Anticommuting sets for a compass model in a field on an infinite comb

Each site has a spin ½ with Pauli matrices X, Y, Z, and a string is a product of these. H is the sum of h over all shifts of the site numbers by multiples of 2. Enclose the ground-state energy per cell, e₀, for
  (a) h = −X₁X₂ − 2Z₁Z₃ − X₁ − 2X₂ − Z₁ − Z₂
  (b) h = 2Z₁Z₂ + X₁X₃ − 2Y₁ − 2Y₂
  (c) h = −X₁X₂ − Z₁Z₃ − Y₁ − 2Y₂

Bounds are rounded outwards (lower ones down, upper ones up). Percentages come from the rounded numbers as printed.

(a) Giving each term its own lowest eigenvalue, e₀ ≥ −8. After averaging the state over shifts, a string and its shifts have the same mean. These terms anticommute:
  X₁X₂ with Z₁Z₃, Z₁, Z₂
  Z₁Z₃ with X₁, X₃X₄, X₃
  X₁ with Z₁
  X₂ with Z₂
A sum Σ aP of mutually anticommuting strings squares to Σ a², so it is at least −√(Σ a²). Splitting the terms into such groups,
  −X₁ − Z₁ ≥ −√(1 + 1) = −√2
  −2X₂ − Z₂ ≥ −√(4 + 1) = −√5
  −X₁X₂ − 2Z₁Z₃ ≥ −√(1 + 4) = −√5
and e₀ ≥ −√2 − 2√5 ≥ −5.8864.

Putting a = ⟨P⟩ gives Σ⟨P⟩² ≤ 1 on any such set. These inequalities can be added with weights, even where the sets overlap. The weighted sets
  2 × {X₁, Z₁}
  4 × {X₂, Z₂}
  3 × {X₁X₂, Z₁Z₃}
  1 × {Z₁Z₃, X₁}
add up to 3⟨X₁X₂⟩² + 4⟨Z₁Z₃⟩² + 3⟨X₁⟩² + 4⟨X₂⟩² + 2⟨Z₁⟩² + 4⟨Z₂⟩² ≤ 10. By Cauchy–Schwarz, with each squared coupling divided by its coefficient in that sum,
  ⟨h⟩² ≤ 10·(1/3 + 4/4 + 1/3 + 4/4 + 1/2 + 1/4) = 205/6,
so e₀ ≥ −5.8453.

For an upper bound, take the state (unnormalized, with Z = 1 on ↑), repeated every two sites:
  6|↑↑⟩ + 4|↑↓⟩ + |↓↑⟩ + |↓↓⟩ on sites 1 and 2, with ⟨X₁⟩ = ⟨Z₂⟩ = ⟨X₁X₂⟩ = 10/27, ⟨Z₁⟩ = ⟨X₂⟩ = 25/27
A term's mean is the product of its parts' means in the blocks. This gives ⟨h⟩ = −10/27 − 2·(25/27)·(25/27) − 10/27 − 2·(25/27) − 25/27 − 10/27 = −4085/729 ≤ −5.6035.

Hence −5.8453 ≤ e₀ ≤ −5.6035, a gap of 4.3% of the trial energy's depth below the spectrum's mean (at 0). A ring of 12 sites gives −5.614 (uncertified).

(b) Term by term, e₀ ≥ −7. These terms anticommute:
  Z₁Z₂ with X₁X₃, Y₁, Y₂
  X₁X₃ with Y₁, Z₃Z₄, Y₃
Grouping the terms,
  −2Y₁ + 2Z₁Z₂ + X₁X₃ ≥ −√(4 + 4 + 1) = −3
  −2Y₂ ≥ −2
and e₀ ≥ −5.

The weighted sets
  1 × {Z₁Z₂, Y₂}
  1 × {Z₁Z₂, X₁X₃, Y₁}
add up to 2⟨Z₁Z₂⟩² + ⟨X₁X₃⟩² + ⟨Y₁⟩² + ⟨Y₂⟩² ≤ 2. By Cauchy–Schwarz,
  ⟨h⟩² ≤ 2·(4/2 + 1 + 4 + 4) = 22,
so e₀ ≥ −√22 ≥ −4.6905.

For an upper bound, start from the state with Y₁ = Y₂ = Y₃ = Y₄ = 1, repeated every four sites. With c = cos θ and s = sin θ, U = exp(iθG/2) has U†PU = cP + i·sPG if P anticommutes with G. Apply U, with all its repeats, in turn for
  G = Z₁X₂, c₁ = 15/17, s₁ = 8/17
  G = Z₃X₄, c₂ = 15/17, s₂ = 8/17
  G = Z₁X₃, c₃ = 40/41, s₃ = −9/41
Only products of the fixed strings have nonzero means in the starting state, so ⟨Z₁Z₂⟩ = −s₁ = −8/17, ⟨X₁X₃⟩ = c₁s₃ = −135/697, ⟨Y₁⟩ = c₁c₃ = 600/697, ⟨Y₂⟩ = c₁ = 15/17, ⟨Z₃Z₄⟩ = −s₂c₃ = −320/697, ⟨X₃X₅⟩ = 0, ⟨Y₃⟩ = c₂c₃ = 600/697, ⟨Y₄⟩ = c₂ = 15/17. The terms of h and of its shift by 2 give e₀ ≤ [2·(−8/17) − 135/697 − 2·(600/697) − 2·(15/17) + 2·(−320/697) − 2·(600/697) − 2·(15/17)]/2 = −6291/1394 ≤ −4.5129.

Hence −4.6905 ≤ e₀ ≤ −4.5129, a gap of 3.9% of the trial energy's depth below the spectrum's mean (at 0). A ring of 12 sites gives −4.575.

(c) Term by term, e₀ ≥ −5. These terms anticommute:
  X₁X₂ with Z₁Z₃, Y₁, Y₂
  Z₁Z₃ with Y₁, X₃X₄, Y₃
Grouping the terms,
  −Y₁ − Z₁Z₃ ≥ −√(1 + 1) = −√2
  −X₁X₂ − 2Y₂ ≥ −√(1 + 4) = −√5
and e₀ ≥ −√2 − √5 ≥ −3.6503.

The weighted sets
  3 × {X₁X₂, Y₂}
  2 × {X₁X₂, Z₁Z₃, Y₁}
add up to 5⟨X₁X₂⟩² + 2⟨Z₁Z₃⟩² + 2⟨Y₁⟩² + 3⟨Y₂⟩² ≤ 5. By Cauchy–Schwarz,
  ⟨h⟩² ≤ 5·(1/5 + 1/2 + 1/2 + 4/3) = 38/3,
so e₀ ≥ −3.5591.

For an upper bound, take the state, repeated every two sites:
  −7i|↑↑⟩ + 7|↑↓⟩ + 3|↓↑⟩ + i|↓↓⟩ on sites 1 and 2, with ⟨Y₁⟩ = 14/27, ⟨Z₁⟩ = 22/27, ⟨Y₂⟩ = 26/27, ⟨X₁X₂⟩ = 7/27
This gives ⟨h⟩ = −7/27 − (22/27)·(22/27) − 14/27 − 2·(26/27) = −2455/729 ≤ −3.3676.

Hence −3.5591 ≤ e₀ ≤ −3.3676, a gap of 5.7% of the trial energy's depth below the spectrum's mean (at 0). A ring of 12 sites gives −3.417.